A particle in a floor plan of 15 rectangles

· · · · A ·
· · B C D E
· · F G H I
· · J K · ·
L M N O · ·

The columns are 1, 4, 2, 2, 2 and 3 wide, and the rows, from the top, 4, 2, 4, 3 and 4 high. Bound the lowest eigenvalue λ of the continuum −∇² in the lettered region, with ψ = 0 on its walls. Is the five-point finite-difference eigenvalue a bound here?

Bounds are rounded outwards (lower ones down, upper ones up). Gaps and percentages come from the printed bounds.

Enlarging the region lowers λ, so the enclosing 14×17 box gives λ ≥ π²(1/196 + 1/289) ≥ 0.08450. Rounding it into a disc of the same area 110 also lowers it (Faber–Krahn), so λ ≥ 2.4048²π/110 ≥ 0.1651. Along a wall-to-wall chord of length ℓ, the kinetic energy is at least π²/ℓ² per unit probability. Summed over the axis-parallel chords through a point, 1/ℓ² is 1/169 + 1/81 = 250/13689 in B, C, F, G, N and O; 1/100 + 1/81 = 181/8100 in D and H; 1/81 + 1/36 = 13/324 in E and I; 1/169 + 1/16 = 185/2704 in J and K; 1/81 + 1/16 = 97/1296 in L and M; 1/100 + 1/4 = 13/50 in A. So λ ≥ 250π²/13689 ≥ 0.1802.

The inscribed 9×6 rectangle BCDEFGHI gives λ ≤ 13π²/324 ≤ 0.3961. A better trial state mixes the normalized ground states of two rectangles, each extended by zero: u₁ on BCDEFGHI (9×6, level 0.3961) and u₂ on BCFGJKNO (4×13, level 0.6753). Where they overlap, (∫uᵢuⱼ, ∫∇uᵢ·∇uⱼ) is (0.284, 0.0513) for u₁u₂. These are rounded to the safe side, and ψ = 5u₁ + u₂ has ∫ψ² ≥ 28.84 and ∫|∇ψ|² ≤ 11.0908, so λ ≤ 0.3846.

Hersch's method gives each shared edge its own number p, and adds p∫ψ² over that edge to the energy on one side and −p∫ψ² on the other, which changes nothing in total. Each rectangle then separates into intervals with these Robin coefficients at their ends (∞ at walls), and λ is at least the lowest rectangle's level. The table gives each interval's two coefficients and its ground state, with rounded constants and coordinates measured within the rectangle, and adds up the exact levels, each rounded down.

rectangle | x ends: ground state | y ends: ground state | level ≥
A | (∞, ∞): sin(πx/2) | (−1.46, ∞): sinh(1.46(4−y)) | 2.467 − 2.132 = 0.335
B | (∞, −0.42): sin(0.341x) | (−0.34, ∞): sin(0.475(2−y)) | 0.116 + 0.225 = 0.341
C | (0.42, −0.18): sin(0.196x + 0.44) | (−0.28, ∞): sin(0.550(2−y)) | 0.038 + 0.302 = 0.340
D | (0.18, 0.35): cos(0.488x − 0.35) | (−0.28, 1.46): sin(0.317(2−y) + 0.21) | 0.238 + 0.100 = 0.338
E | (−0.35, ∞): sinh(0.130(3−x)) | (−0.24, ∞): sin(0.593(2−y)) | −0.017 + 0.351 = 0.334
F | (∞, −0.36): sin(0.446x) | (0.33, 0.34): cos(0.369y − 0.73) | 0.198 + 0.135 = 0.333
G | (0.36, 0.05): cos(0.416x − 0.71) | (0.64, 0.28): sin(0.404y + 0.56) | 0.173 + 0.162 = 0.335
H | (−0.05, 0.24): cos(0.271x + 0.18) | (∞, 0.28): sin(0.517y) | 0.073 + 0.267 = 0.340
I | (−0.24, ∞): sin(0.297(3−x)) | (∞, 0.24): sin(0.504y) | 0.088 + 0.253 = 0.341
J | (∞, −0.15): sin(0.676x) | (0.22, −0.33): cosh(0.349y + 0.74) | 0.457 − 0.122 = 0.335
K | (0.15, ∞): sin(0.871(2−x)) | (0.3, −0.64): cosh(0.650y + 0.50) | 0.758 − 0.423 = 0.335
L | (∞, −1.09): sinh(0.524x) | (∞, ∞): sin(πy/4) | −0.275 + 0.616 = 0.341
M | (1.09, −0.53): sinh(0.524x + 0.52) | (∞, ∞): sin(πy/4) | −0.276 + 0.616 = 0.340
N | (0.53, 0.22): cos(0.563x − 0.75) | (∞, −0.22): sin(0.148y) | 0.317 + 0.021 = 0.338
O | (−0.22, ∞): sin(0.613(2−x)) | (∞, −0.3): sinh(0.198y) | 0.375 − 0.040 = 0.335

Hence λ ≥ 0.333, set by F. Subdividing tightens this. Each row below uses the optimal p on its grid for the lower bound, and Rayleigh–Ritz with piecewise biquadratic functions for the upper one. Graded parts grow as 1:3:5:… from both ends.

parts per side | numbers p | functions | lower | upper | gap/upper | time
1 | 19 | 39 | 0.338 | 0.362 | 6.6% | 9 ms
2 equal | 98 | 197 | 0.346 | 0.359 | 3.6% | 30 ms
4 equal | 436 | 873 | 0.3512 | 0.3570 | 1.6% | 60 ms
8 equal | 1832 | 3665 | 0.3539 | 0.3566 | 0.76% | 0.3 s
8 graded | 1832 | 3665 | 0.3550 | 0.3563 | 0.36% | 0.2 s
16 graded | 7504 | 15009 | 0.35589 | 0.35625 | 0.10% | 1.1 s

The certificate's 0.333 closes 87% of the gap between the chords' 0.1802 and the upper bound 0.35625.

On a box, the five-point Laplacian always underestimates λ. On this region it gives, in floating point:

spacing | inner points | eigenvalue | verdict
1/2 | 379 | 0.35953 | too high
1/3 | 898 | 0.35844 | too high
1/4 | 1637 | 0.35784 | too high
1/6 | 3775 | 0.35724 | too high
1/8 | 6793 | 0.35694 | too high

So it is not a lower bound here.